Gap of a frustration-free condensate with 3 modes

N bosons with annihilators a, b, c have the Hamiltonian H/N, where H = B₁†B₁ + B₂†B₂ and
B₁ = ab − 2c²
B₂ = 4ac − b²
Bound the least nonzero level Δ as N → ∞.

All bounds are rounded outwards (lower ones down, upper ones up). The percentage width comes from the printed bounds.

H is a sum of positive terms hᵢⱼ, one for each pair of particles. On monomials in the creation operators it acts by differentiation, and is an integer matrix. Two particles: H = [[1,−4], [−2,8]] on ab,c²; H = [[16,−8], [−4,2]] on ac,b²; and H = 0 on any other pair. So a pair term has norm 18.

Upper bounds. A condensate φ on which every B vanishes has zero energy. Move one boson to an eigenvector of the weighted sum of ∇B∇Bᵀ/|φ|². That state is an eigenstate of H/N up to an error of order 1/√N, so each nonzero eigenvalue x is at least Δ. For example, by amplitudes a:b:c,
1:0:0 has [[0,0,0], [0,1,0], [0,0,16]], x(x − 1)(x − 16) = 0, so Δ ≤ 1.
1:2:1 has [[20,−14,8], [−14,17,−20], [8,−20,32]]/6, x(2x² − 23x + 48) = 0, so Δ ≤ (23 − √145)/4 ≤ 2.740.

Lower bounds. H² sums products of pair terms that coincide (≥ 0), share one particle (T) or are disjoint (R ≥ 0). If T + tR ≥ κH for n particles and some fixed t, averaging over the n-subsets of N particles gives T + tR(n − 3)/(N − 3) ≥ κH(N − 2)/(n − 2). For large N the left side is at most H², so Δ ≥ κ/(n − 2). For n = 3, κ is the least generalized eigenvalue away from the zero mode. On the classes of connected states on which H acts:
a²b,ac²,b²c: H = [[2,−4,0], [−4,40,−8], [0,−8,2]], T = [[2,−132,32], [−132,1032,−192], [32,−192,32]], κ² − 17κ − 240 = 0, κ = (17 − √1249)/2
a²c,ab²,bc²: H = [[32,−8,0], [−8,4,−4], [0,−4,8]], T = [[512,−144,32], [−144,42,−12], [32,−12,8]], κ² − 17κ + 12 = 0, κ = (17 − √241)/2
abc,b³,c³: H = [[17,−24,−12], [−4,6,0], [−2,0,24]], T = [[112,−120,−384], [−20,24,48], [−64,48,384]], κ² − 20κ + 48 = 0, κ = 10 − 2√13
That proves nothing.
For n = 4, t = 1, κ is the least generalized eigenvalue away from the zero mode. On the classes of connected states on which H acts:
a³b,a²c²,ab²c,b⁴,bc³: H = [[3,−4,0,0,0], [−6,72,−8,0,0], [0,−16,20,−48,−12], [0,0,−4,12,0], [0,0,−4,0,24]], T + R = [[6,−264,32,0,0], [−396,4112,−592,384,96], [96,−1184,426,−672,−420], [0,64,−56,120,48], [0,64,−140,192,408]], κ⁴ − 77κ³ + 1036κ² + 4860κ − 58320 = 0, κ = −7.533
a³c,a²b²,abc²,b³c,c⁴: H = [[48,−8,0,0,0], [−12,6,−4,0,0], [0,−8,41,−24,−24], [0,0,−8,6,0], [0,0,−2,0,48]], T + R = [[1536,−288,32,0,0], [−432,92,−152,96,96], [96,−304,1296,−696,−1920], [0,64,−232,120,192], [0,16,−160,48,1920]], κ⁴ − 95κ³ + 2692κ² − 13824κ − 248832 = 0, κ = −6.774
a²bc,ab³,ac³,b²c²: H = [[34,−24,−12,0], [−8,9,0,−4], [−4,0,72,−8], [0,−6,−12,10]], T + R = [[802,−600,−1164,192], [−200,162,144,−40], [−388,144,4248,−512], [96,−60,−768,112]], κ³ − 83κ² + 1426κ − 2496 = 0, κ = 1.971
That proves nothing.

Lower bounds on Δ as n grows. Knabe's version uses only the n-particle gap ε and the pair term's norm, and the other columns are κ/(n − 2):
n | largest matrix | gap ε of H ≥ | Knabe (ε − 18)/(n − 2) | t = 0 | t = 1 | t = 100 | seconds
3 | 3 | 2 | none | fails (≈ −9.2) | fails (≈ −9.2) | fails (≈ −9.2) | 0.01
4 | 5 | 2.738 | none | fails (≈ −5.1) | fails (≈ −3.8) | fails (≈ −1.4) | 0.01
5 | 7 | 3.697 | none | fails (≈ −3.4) | fails (≈ −2.0) | 0.383 | 0.02
7 | 12 | 5.683 | none | fails (≈ −1.9) | fails (≈ −0.76) | 0.938 | 0.02
10 | 22 | 8.709 | none | fails (≈ −0.90) | fails (≈ −0.075) | 0.975 | 0.03
15 | 45 | 13.72 | none | fails (≈ −0.23) | 0.348 | 0.986 | 0.05
25 | 117 | 23.73 | 0.249 | 0.229 | 0.635 | 0.9926 | 0.2

So 0.9926 ≤ Δ ≤ 1, a width of 0.74% of the upper bound. A worst state (uncertified) at n = 25, t = 100 has mean composition 96:4:≈0%, against 100:0:0% for the best condensate above.